Bounds on the pair-binding energy of a 12-site piece of the triangular lattice in the attractive Hubbard model

The sites, with one orbital each, lie on a triangular grid:

 1   2       3
   4   5   6   7
         8       9
      10  11  12

The 17 nearest-neighbour bonds are 1–2, 4–5–6–7, 10–11–12, 1–4, 2–4, 2–5, 3–6, 3–7, 5–8, 6–8, 7–9, 8–10, 8–11 and 9–12. The Hamiltonian is H = −t Σ hᵢⱼ + U Σ nᵢ↑nᵢ↓, where hᵢⱼ = Σσ (c†ᵢσ cⱼσ + h.c.) hops along a bond. Here t = −1 and U = −1, so energies are in units of |t|.

E(N) is the lowest energy of this finite lattice model with N electrons and any spin. We bound Δ = E(12) + E(10) − 2E(11).

Bounds are rounded outwards (lower ones down, upper ones up). Differences and percentages come from the printed numbers.

The one-electron levels are −2, −1.9457, −1.5321, −1.2557, −1, −0.7859, −0.3473, 0.2190, 1.3056, 1.8794, 2.3150 and 3.1477, so 11 free electrons leave an open shell, with one in the orbital at −0.7859. Site by site, the frontier orbital is (0.64, −0.25, −0.31, −0.25, −0.19, 0.33, −0.09, 0.33, 0.05, −0.31, −0.09, 0.05) at −0.7859.

energy | N = 10 | N = 11 | N = 12 | second difference
free electrons | −15.4670 | −16.2529 | −17.0388 | 0.0000
least interaction energy | −5 | −5 | −6 | −1
best determinant found (upper bounds) | −17.799 | −18.914 | −20.225 | −0.196
Lanczos vector (upper bounds) | −17.972 | −19.064 | −20.389 | −0.233

The Lanczos vectors have spins 0, 1/2 and 0. To prove Δ < 0, a lower bound on E(11) must exceed the mean of its neighbours' upper bounds, −19.1805. For each N we minimize ⟨H⟩ over moments for which ⟨A†B⟩ is a positive semidefinite matrix and ⟨A†(Σnᵢ − N)⟩ = 0, averaging over the four permutations of the sites that preserve H, and verify the dual solution in interval arithmetic. For N = 11 every multiplet has a member with total Sᶻ = ½, so that is fixed too. Rung 0 draws A and B from 1, cᵢσ, nᵢ, nᵢ↑nᵢ↓, cᵢ↑cᵢ↓ and the spins Sᵢ, and each later rung adds a family, all together with adjoints, spin-rotated images and i ↔ j.

rung | added | most moments | seconds | E(10) ≥ | E(11) ≥ | E(12) ≥ | Δ ≥ | Δ ≤
0 | – | 422 | 0.4 | −20.467 | −21.253 | −23.039 | −5.378 | 4.145
1 | nᵢ↓cᵢ↑ on the 12 sites | 604 | 0.5 | −18.241 | −19.326 | −20.609 | −0.722 | 0.291
2 | c†ⱼ↓cᵢ↑cᵢ↓ on the 17 bonds | 1531 | 3.8 | −18.186 | −19.264 | −20.567 | −0.625 | 0.167
3 | nᵢcⱼ↑ on the 17 bonds | 3018 | 16 | −18.038 | −19.136 | −20.460 | −0.370 | −0.089
4 | c†ᵢσ cⱼσ′ and cᵢσ cⱼσ′ on the 17 bonds | 4323 | 36 | −18.035 | −19.134 | −20.458 | −0.365 | −0.093

Rung 3 is the first to prove Δ < 0, so no chemical potential makes N = 11 the ground state. Moving one electron between two separate copies that hold 11 each lowers their total energy by 0.093 to 0.365. The last brackets on the three energies are 0.063, 0.070 and 0.069 wide, which makes that on Δ 0.272 wide, or 117% of the trial states' |Δ|.

Rung 2 gives these bounds when it is told less about the sector. With only the mean number fixed, it admits an equal mixture of 10 and 12 electrons, so no list of operators could prove Δ < 0.

rung 2 with | E(10) ≥ | E(11) ≥ | E(12) ≥ | Δ ≥ | Δ ≤
no condition on Sᶻ | −18.186 | −19.447 | −20.567 | −0.625 | 0.533
only ⟨Σnᵢ⟩ = N | −18.186 | −19.447 | −20.567 | −0.625 | 0.533

These are some of the last rung's uncertified moments, with the symmetry-averaged trial states' in brackets.

moment | N = 10 | N = 11 | N = 12
⟨n₁⟩ | 0.275 (0.229) | 0.608 (0.605) | 1.041 (1.080)
⟨n₂⟩ | 1.203 (1.232) | 1.333 (1.341) | 1.379 (1.385)
⟨n₃⟩ | 0.616 (0.600) | 0.725 (0.714) | 0.829 (0.814)
⟨n₅⟩ | 0.880 (0.884) | 0.866 (0.865) | 0.905 (0.902)
⟨n₆⟩ | 0.985 (0.975) | 1.070 (1.078) | 1.174 (1.187)
⟨n₇⟩ | 1.020 (1.043) | 1.025 (1.046) | 1.037 (1.042)
⟨n₉⟩ | 0.600 (0.594) | 0.610 (0.586) | 0.608 (0.580)
Σ⟨nᵢ↑nᵢ↓⟩ | 2.819 (2.713) | 3.123 (3.000) | 3.647 (3.540)

Around other electron numbers, rung 2 gives:

N | E(N) ≥ | E(N) ≤ | Δ ≥ | trial Δ | Δ ≤
7 | −13.704 | −13.518 | – | – | –
8 | −15.391 | −15.218 | 0.097 | 0.578 | 0.924
9 | −16.635 | −16.340 | −0.897 | −0.510 | 0.080
10 | −18.186 | −17.972 | 0.045 | 0.540 | 0.968
11 | −19.264 | −19.064 | −0.625 | −0.233 | 0.167
12 | −20.567 | −20.389 | 0.234 | 0.607 | 0.963
13 | −21.280 | −21.107 | −0.543 | −0.214 | 0.132
14 | −22.190 | −22.039 | 0.379 | 0.645 | 0.947
15 | −22.419 | −22.326 | – | – | –